An electron in a layer with a Coulomb-like wall potential and a magnetic field: local-energy bounds

In effective atomic units, H = −½ d²/dz² − 0.5/z + 0.005z² acts in the 1D continuum region 0 < z < 6, with ψ = 0 on both walls. A magnetic field B = 0.1 lies in the plane of the walls, and the momentum along them centres its parabola at z = 0. Bound E, the lowest level, from both sides.

Bounds, including intermediate ones, are rounded outwards (lower ones down, upper ones up). Gaps and shortfalls come from the printed numbers.

The term 0.005z² is at least 0. Removing the wall at z = 6 lowers every level, to the Coulomb level n = 1, so E ≥ −0.5²/(2·1²) = −0.1250. A share 0.96 of the kinetic energy holds −0.5/z above its level n = 1, −0.125/0.96. The other 0.04 sees the empty cavity, whose lowest level exceeds 0.137, so E ≥ 0.04·0.137 − 0.125/0.96 ≥ −0.1248. The tangent 0.5/z ≤ (1/8)/z² + 1/2 turns the empty cavity's Bessel order 1/2 into 0. That function's first positive zero exceeds 2.404, so E ≥ 2.404²/72 − 1/2 ≥ −0.4198.

Put z = 6x and write ψ = f(x). On 0 < x < 1,
  Hf = [−25x f″ − (150 − 324x³)f]/(1800x).
The boundary conditions are f(0) = 0 and f(1) = 0. If f > 0 inside, E lies between the extremes of the local energy e = Hf/f (Barta). For e to stay finite, f needs f″(0) = −6f′(0) and f″(1) = 0.

For f = a₀ + a₁x + a₂x² + a₃x³ + a₄x⁴ that means a₀ = 0, 3a₁ + a₂ = 0, a₀ + a₁ + a₂ + a₃ + a₄ = 0 and a₂ + 3a₃ + 6a₄ = 0, so f = x − 3x² + 3x³ − x⁴ = x(1 − x)(1 − 2x + x²). It has a multiple zero at an end, and gives no two-sided bound.

Degree 5 allows:
  f = x(1 − x)(8 − 16x + 12x² − 3x³) = 8x − 24x² + 28x³ − 15x⁴ + 3x⁵,
  f′ = 8 − 48x + 84x² − 60x³ + 15x⁴,
  f″ = −48 + 168x − 180x² + 60x³,
  1800x·Hf = −600x² + 300x³ + 3342x⁴ − 8226x⁵ + 9072x⁶ − 4860x⁷ + 972x⁸,
  e = (−100 − 50x + 507x² − 864x³ + 648x⁴ − 162x⁵)/(2400 − 4800x + 3600x² − 900x³).
Expand both polynomials in x^j(1 − x)^(5 − j):
j | numerator | denominator | ratio
0 | −100 | 2400 | −0.042
1 | −550 | 7200 | −0.076
2 | −693 | 8400 | −0.083
3 | −643 | 5100 | −0.126
4 | −259 | 1800 | −0.144
5 | −21 | 300 | −0.070
The denominators are positive, so f has no other zero and e is a weighted mean of the ratios. Rows 4 and 0, rounded outwards, prove −0.144 ≤ E ≤ −0.041. Subdivision sharpens that to −0.114 ≤ E ≤ −0.041, with e least near x = 0.78.

Degree 6 does better:
  f = x(1 − x)(7 − 14x + 12x² − 5x³ + x⁴) = 7x − 21x² + 26x³ − 17x⁴ + 6x⁵ − x⁶,
  f′ = 7 − 42x + 78x² − 68x³ + 30x⁴ − 6x⁵,
  f″ = −42 + 156x − 204x² + 120x³ − 30x⁴,
  1800x·Hf = −750x² + 1200x³ + 1818x⁴ − 6954x⁵ + 8574x⁶ − 5508x⁷ + 1944x⁸ − 324x⁹,
  e = (−125 + 75x + 378x² − 781x³ + 648x⁴ − 270x⁵ + 54x⁶)/(2100 − 4200x + 3600x² − 1500x³ + 300x⁴).
Expand both polynomials in x^j(1 − x)^(6 − j):
j | numerator | denominator | ratio
0 | −125 | 2100 | −0.0595
1 | −675 | 8400 | −0.0804
2 | −1122 | 14100 | −0.0796
3 | −1019 | 12900 | −0.0790
4 | −552 | 6900 | −0.0800
5 | −180 | 2100 | −0.0857
6 | −21 | 300 | −0.0700
Rows 5 and 0, rounded outwards, prove −0.0858 ≤ E ≤ −0.0595. Subdivision sharpens that to −0.0802 ≤ E ≤ −0.0595, with e least near x = 0.72.

The next level is Δ ≈ 0.415 higher. Polynomials fitted to flatten e about a numerical solution's energy, checked exactly, give:
degree | lower | upper | gap/Δ | seconds
6 | −0.078 | −0.066 | 0.029 | 0.007
8 | −0.07579 | −0.07504 | 0.0018 | 0.01
10 | −0.0754189 | −0.0754157 | 7.7e-6 | 0.02
12 | −0.07541751 | −0.07541718 | 8.0e-7 | 0.02

At E ≈ −0.07542 the eigenfunction's series begins x − 3x² + 3.91x³ − 3.31x⁴ + 2.70x⁵, and f/7 begins x − 3x² + 3.71x³ − 2.43x⁴ + 0.857x⁵. The printed f of degree 6 has ⟨z⟩ ≈ 2.150, against 2.166 for the eigenfunction (both uncertified). Its bounds are 0.050 Δ apart, while its mean energy is only 6.8e-5 Δ above E (from unrounded values). The comparison bounds fall short of the best upper bound by 0.12 Δ (free atom), 0.12 Δ (shared kinetic energy) and 0.83 Δ (inverse-square tangent).

The lowest level of H + gz is concave in g, with slope ⟨z⟩. Local-energy bounds put it above −0.0732542 at g = 0.001, above −0.0775856 at g = −0.001 and below −0.0754173 at g = 0. The two chords give 2.1631 ≤ ⟨z⟩ ≤ 2.1683.